Proving the ground-state spin of a seven-site cluster with 11 bonds as a hopping varies

The seven sites have one orbital each, and the 11 bonds are 1–2–3–4–5–6, 1–5, 1–6, 2–4, 2–5, 2–6 and 5–7. The Hamiltonian is H = −t Σ hᵢⱼ + U Σ nᵢ↑nᵢ↓, where hᵢⱼ = Σσ (c†ᵢσ cⱼσ + h.c.) hops along a bond. Here t = −1 and U = 12, so energies are in units of |t|.

Let H(λ) be this Hamiltonian with the hopping on 2–5 multiplied by λ. E(S) is the finite model's lowest energy with five electrons and total spin S. Which spin is lowest at each point of 0.4 ≤ λ ≤ 1.2?

Lower bounds are rounded down, intervals where the spin is proved are rounded inwards, and those that contain a crossing outwards. Percentages come from the printed intervals.

Values on a grid prove nothing in between, but each E is a minimum of functions linear in λ, and so is concave. It therefore lies above the chord through any two lower bounds, between their points, and below the straight line ⟨H(λ)⟩ of any one trial state, whose slope is that state's hopping energy on the scaled bonds per unit λ. The lower bounds below come from verified Cholesky factorizations (the numbers of multiplets are 490 for S = 1/2 and 224 for S = 3/2; 0.3 s in all), and the lines from the lowest state at each point, rounded upwards.

λ | E(1/2) ≥ | line above E(1/2) | E(3/2) ≥ | line above E(3/2) | other spins ≥
0.4 | −5.0723 | −5.2121 + 0.3496λ | −5.0251 | −5.1221 + 0.2429λ | −4.4887
0.7 | −5.0010 | −5.0787 + 0.1111λ | −4.9933 | −4.9652 − 0.04λ | −4.5910
0.75 | −4.9967 | −5.0442 + 0.0636λ | −4.9966 | −4.9295 − 0.0892λ | −4.6101
0.8 | −4.9947 | −5.0066 + 0.015λ | −5.0022 | −4.8926 − 0.1369λ | −4.6297
1.2 | −5.0614 | −4.6737 − 0.323λ | −5.1182 | −4.6277 − 0.4086λ | −4.8034

The lines above E(3/2) from λ = 0.8 and 1.2 meet at λ ≈ 0.975, at a height of −5.0261. The nearest rival chord, under E(1/2), is at −5.0239 there and clears both ends too, so S = 3/2 on that whole interval. Between λ = 0.7 and 0.75, the chord under E(3/2) minus the line −5.0787 + 0.1111λ above E(1/2) goes from 0.00763 to −0.001225, which gives S = 1/2 from 0.7 up to 0.743. Between λ = 0.8 and 0.75, the chord under E(1/2) minus the line −4.8926 − 0.1369λ above E(3/2) goes from 0.00742 to −0.001425, which gives S = 3/2 from 0.8 down to 0.759. The points were chosen one at a time, each near the middle of a long stretch that was still open. Using every interval's chords and the lines from its two ends, they decide this much:

point added | proved | share of the range left open
0.4 and 1.2 | S = 1/2 on (0.4, 0.501); S = 3/2 on (1.066, 1.2) | 71%
0.8 | S = 1/2 on (0.4, 0.561); S = 3/2 on (0.778, 1.2) | 27%
0.7 | S = 1/2 on (0.4, 0.738); S = 3/2 on (0.763, 1.2) | 3.1%
0.75 | S = 1/2 on (0.4, 0.7492); S = 3/2 on (0.7524, 1.2) | 0.40%

The doublet and the quartet cross somewhere in 0.7492 ≤ λ ≤ 0.7524. At λ = 0.75 their lines' slopes are 0.0636 and −0.0892, so raising λ favours the quartet.